Is there a gap in a qubit chain with the moves 001 ↔ 010 and 101 ↔ 110?

Each site of an infinite chain has the states |0⟩, |1⟩, and H = Σhᵢ, where hᵢ acts on 3 consecutive sites as P₁ + P₂ + P₃, with orthogonal projectors on
P₁: |001⟩ − 2|010⟩
P₂: |101⟩ − 2|110⟩
P₃: the span of |011⟩, |111⟩
Bound Δ, the infimum of the positive spectrum over all finite defects and domain walls between zero-energy states.

All bounds are rounded outwards (lower ones down, upper ones up). The percentage after “at least” comes from the printed bounds, and is rounded down.

The moves conserve the count N(1). Up to period 3, the repeating pattern on which no term acts is 0.

Upper bounds. H maps a finite defect in such patterns only to other shapes and positions of it, and any positive level among these is at least Δ (z is the Bloch phase per step, tried at ±1). A search of hundreds of defects for low levels gave this example:
- …000 1 000… only hops, in steps of 1. On it 5H = 5 − 2z − 2z⁻¹. At z = 1 this is 1/5.

On 4 sites, h₁+h₂ splits the strings on which it acts into connected classes:
0001 0010 0100 (and 1 more with this spectrum): [[1,−2,0], [−2,5,−2], [0,−2,4]]/5, eigenvalues 0, 3/5, 7/5
0011 0101 0110 (and 1 more with this spectrum): [[6,−2,0], [−2,5,−2], [0,−2,9]]/5, eigenvalues 3/5, 7/5, 2
0111 (and 1 more with this spectrum): 2

On 5 sites, h₁+h₂+h₃ has these classes:
00001 00010 00100 01000 (and 1 more with this spectrum): [[1,−2,0,0], [−2,5,−2,0], [0,−2,5,−2], [0,0,−2,4]]/5, characteristic polynomial x(x − 1)(25x² − 50x + 17), eigenvalues 0, (5 − 2√2)/5, 1, (5 + 2√2)/5
00011 00101 00110 01001 01010 01100 (and 1 more with this spectrum): [[6,−2,0,0,0,0], [−2,6,−2,−2,0,0], [0,−2,10,0,−2,0], [0,−2,0,5,−2,0], [0,0,−2,−2,9,−2], [0,0,0,0,−2,9]]/5, characteristic polynomial (x − 1)(x − 2)(25x² − 50x + 17)(25x² − 100x + 92), eigenvalues (5 − 2√2)/5, 1, (10 − 2√2)/5, (5 + 2√2)/5, …
00111 01011 01101 01110 (and 1 more with this spectrum): [[11,−2,0,0], [−2,10,−2,0], [0,−2,10,−2], [0,0,−2,14]]/5, characteristic polynomial (x − 2)(x − 3)(25x² − 100x + 92), eigenvalues (10 − 2√2)/5, 2, (10 + 2√2)/5, 3
01111 (and 1 more with this spectrum): 3

Lower bounds. Let εₘ be the least nonzero level of m consecutive terms with open ends. Terms more than 2 apart commute, so their products are ≥ 0, and ‖h‖ ≤ 1. Squaring the block and adding its translates, as Knabe did, then gives Δ ≥ (mεₘ − 2²)/(m − 2), which no length below makes positive. A semidefinite program also finds a γ for which H² − γH splits into positive m-term pieces and positive distant products, so Δ ≥ γ.
m | largest matrix | εₘ ≥ | in the class of | unknowns in the program | γ | seconds
3 | 6 | 0.4343 | 00001 | 20 | 0.199999 | 0.03
4 | 10 | 0.3527 | 000001 | – | not run | <0.01
5 | 20 | 0.3071 | 0000001 | – | not run | <0.01
6 | 35 | 0.2792 | 00000001 | – | not run | 0.01
7 | 70 | 0.2608 | 000000001 | – | not run | 0.02
8 | 126 | 0.2482 | 0000000001 | – | not run | 0.05
9 | 252 | 0.2391 | 00000000001 | – | not run | 0.2

A short certificate, checked exactly, is M = (5/9){h₁,h₂} + (4/9){h₂,h₃} + {h₁,h₃} + ΣᵢΣ_P aᵢ(P) Pᵢ ≥ 0, where h = ΣP:
projector | a₁, a₂, a₃ | 1 − Σa
P₁ | 2/9, 2/5, 8/45 | 1/5
P₂ | 1/2, 1/2, −1/5 | 1/5
P₃ | −1/3, 1/2, 19/30 | 1/5
The anticommutators have total weight 1 at each distance up to 2, as in H², and farther terms commute and have products ≥ 0. So the translates of M add up to at most H² − (1/5)H, and Δ ≥ 1/5. On each class of connected states on which a term acts, M is
00001 00010 00100 01000: [[8,−24,16,0], [−24,82,−78,20], [16,−78,122,−60], [0,20,−60,40]]/225, characteristic polynomial x²(2025x² − 2268x + 368), eigenvalues 0 (×2), 0.197, 0.923
00011 00101 00110 01001 01010 01100: [[401,−188,32,40,0,0], [−188,326,−180,−192,144,0], [32,−180,737,144,−448,40], [40,−192,144,240,−336,32], [0,144,−448,−336,909,−334], [0,0,40,32,−334,430]]/450, eigenvalues 0.0120, 0.317, 0.629, 1.06, …
00111 01011 01101 01110: [[1210,−520,40,0], [−520,1290,−366,32], [40,−366,656,−468], [0,32,−468,1543]]/450, eigenvalues 0.697, 1.79, 3.66, 4.29
01111 (and 1 more with this spectrum): 24/5
10001 10010 10100 11000: [[16,−48,32,0], [−48,164,−156,40], [32,−156,269,−170], [0,40,−170,180]]/450, characteristic polynomial x(36450x³ − 50949x² + 13266x − 272), eigenvalues 0, 0.0224, 0.314, 1.06
10011 10101 10110 11001 11010 11100: [[401,−188,32,40,0,0], [−188,351,−180,−242,144,0], [32,−180,762,144,−498,40], [40,−242,144,340,−336,32], [0,144,−498,−336,1009,−334], [0,0,40,32,−334,430]]/450, eigenvalues 0.0672, 0.378, 0.729, 1.10, …
10111 11011 11101 11110: [[1235,−570,40,0], [−570,1390,−366,32], [40,−366,656,−468], [0,32,−468,1543]]/450, eigenvalues 0.717, 1.80, 3.73, 4.48

The certificate meets the defect's level, so Δ = 1/5 exactly. The level ε₉ exceeds Δ by at least 19%.